Certified bond orders and spin correlations of biphenylene in the Hubbard model

The molecule is C₁₂H₈, with the SMILES C1=CC=C2C(=C1)C1=CC=CC=C21. Its 12 carbons, numbered in that order, have one π orbital each, and the 14 bonds are 1–2–3–4–5–6, 7–8–9–10–11–12, 1–6, 4–12, 5–7 and 7–12. The Hamiltonian is H = −t Σ hᵢⱼ + U Σ nᵢ↑nᵢ↓, where hᵢⱼ = Σσ (c†ᵢσ cⱼσ + h.c.) hops along a bond. Here t = 1 and U = 2, so energies are in units of t.

Consider the lowest state of this finite lattice model with 12 π electrons and total spin S = Sᶻ = 0, or the equal mixture if there are several. We bound its expectation values of 11 local operators X, such as h₁₂, n₁↑n₁↓ and S₁·S₂. A bond's order is ⟨hᵢⱼ⟩/2.

Bounds are rounded outwards (lower ones down, upper ones up). Ratios and percentages come from the printed numbers.

The Hückel levels are ±2.532, ±1.802, ±1.347, ±1.247, ±0.879 and ±0.445, so 12 free electrons close a shell below a gap of 0.890. Atom by atom, the frontier orbitals are (0.30, 0.30, −0.16, −0.37, −0.37, −0.16, 0.37, 0.16, −0.30, −0.30, 0.16, 0.37) at −0.445 and (0.30, −0.30, −0.16, 0.37, −0.37, 0.16, −0.37, 0.16, 0.30, −0.30, −0.16, 0.37) at 0.445. A Lanczos vector of spin 0 over 853,776 determinants shows that the lowest singlet has ⟨H⟩ ≤ −11.3074, against −10.5054 for the best determinant found, a correlation energy of 0.8020. So that singlet's ⟨X⟩ lies between the least and greatest values over all moments that obey its ceiling on ⟨H⟩, make ⟨A†B⟩ a positive semidefinite matrix, and have ⟨A†Z⟩ = 0 for Z = Σnᵢ − 12 and the total Sᶻ and S⁺. They are also invariant under spin rotations, particle–hole conjugation and the four permutations of the atoms that preserve H. A and B run over 1, cᵢσ, nᵢ, nᵢ↑nᵢ↓, cᵢ↑cᵢ↓ and the spins Sᵢ and the families below, together with adjoints, spin-rotated images and i ↔ j.

level | added | moments | ⟨H⟩ ≥ | room under the ceiling | room/correlation energy | seconds for all X
1 | nᵢ↓cᵢ↑ on the 12 atoms | 126 | −11.8251 | 0.5177 | 65% | 1.9
2 | Sᶻᵢcⱼ↑ + S⁻ᵢcⱼ↓ on the 14 bonds; Sᶻᵢcₖ↑ + S⁻ᵢcₖ↓ on the 18 pairs i, k two bonds apart | 518 | −11.4685 | 0.1611 | 20% | 6.8
3 | c†ⱼ↓cᵢ↑cᵢ↓ on the 14 bonds; nᵢcⱼ↑ on the 14 bonds; c†ᵢσ cⱼσ′ and cᵢσ cⱼσ′ on the 14 bonds | 1290 | −11.4032 | 0.0958 | 12% | 42
4 | stationarity conditions, ⟨[H, A†B]⟩ = 0, true of any eigenstate, for A and B of the form cᵢ↑ or nᵢ↓cᵢ↑ | 1290 | −11.3992 | 0.0918 | 11% | 51

Each end of each interval on ⟨X⟩ has its own verified certificate.

X | free electrons | level 1 | level 2 | level 3 | level 4 | symmetry-averaged trial state
h₁₂ | 1.381 | [0.56, 1.72] | [0.94, 1.57] | [1.027, 1.506] | [1.159, 1.390] | 1.310
h₁₆ | 1.242 | [0.70, 1.62] | [0.90, 1.43] | [0.970, 1.371] | [1.086, 1.273] | 1.173
h₃₄ | 1.366 | [0.73, 1.60] | [1.02, 1.50] | [1.081, 1.446] | [1.174, 1.354] | 1.301
h₄₅ | 1.130 | [0.27, 1.54] | [0.67, 1.36] | [0.755, 1.283] | [0.872, 1.150] | 1.058
h₄,₁₂ | 0.527 | [0.06, 1.33] | [0.25, 0.93] | [0.325, 0.847] | [0.429, 0.736] | 0.523
h₁₂ − h₄,₁₂ | 0.854 | [−0.45, 1.37] | [0.19, 1.13] | [0.320, 1.039] | [0.471, 0.895] | 0.787
n₁↑n₁↓ | 0.250 | [0.072, 0.255] | [0.122, 0.219] | [0.134, 0.211] | [0.159, 0.193] | 0.180
n₄↑n₄↓ | 0.250 | [0.077, 0.245] | [0.133, 0.222] | [0.144, 0.215] | [0.163, 0.201] | 0.186
S₁·S₂ | −0.179 | [−0.65, 0.65] | [−0.40, −0.12] | [−0.373, −0.164] | [−0.315, −0.204] | −0.262
S₁·S₅ | 0.000 | [−0.61, 0.61] | [−0.053, 0.103] | [−0.016, 0.094] | [−0.011, 0.088] | 0.040
S₄·S₁₂ | −0.026 | [−0.64, 0.64] | [−0.23, 0.06] | [−0.191, 0.032] | [−0.177, 0.023] | −0.044

Level 1 proves that the interaction lowers ⟨n₄↑n₄↓⟩. Level 2 proves that bond 1–2 has a higher order than 4–12 and that the interaction lowers ⟨n₁↑n₁↓⟩. Level 4 proves that the interaction lowers ⟨S₁·S₂⟩. No level proves that the spins on atoms 1 and 5 are ferromagnetically correlated, as in the trial state. Subtracting level 4's intervals of h₁₂ and h₄,₁₂ would give [0.423, 0.961], 1.27 times as wide as bounding the difference itself. Stationarity narrows the intervals by 10% for S₁·S₅ up to 56% for n₁↑n₁↓.

A worse trial state raises the ceiling. At level 3 the interval for h₄,₁₂ then grows like this:

ceiling raised by | room | interval | width/√room
0 | 0.0958 | [0.325, 0.847] | 1.7
0.1 | 0.1958 | [0.222, 0.970] | 1.7
0.3 | 0.3958 | [0.081, 1.149] | 1.7
1 | 1.0958 | [−0.227, 1.555] | 1.7

From the first row to the third, the width goes as the room to the power 0.50, near the ½ expected if the least energy at fixed ⟨X⟩ is quadratic in ⟨X⟩.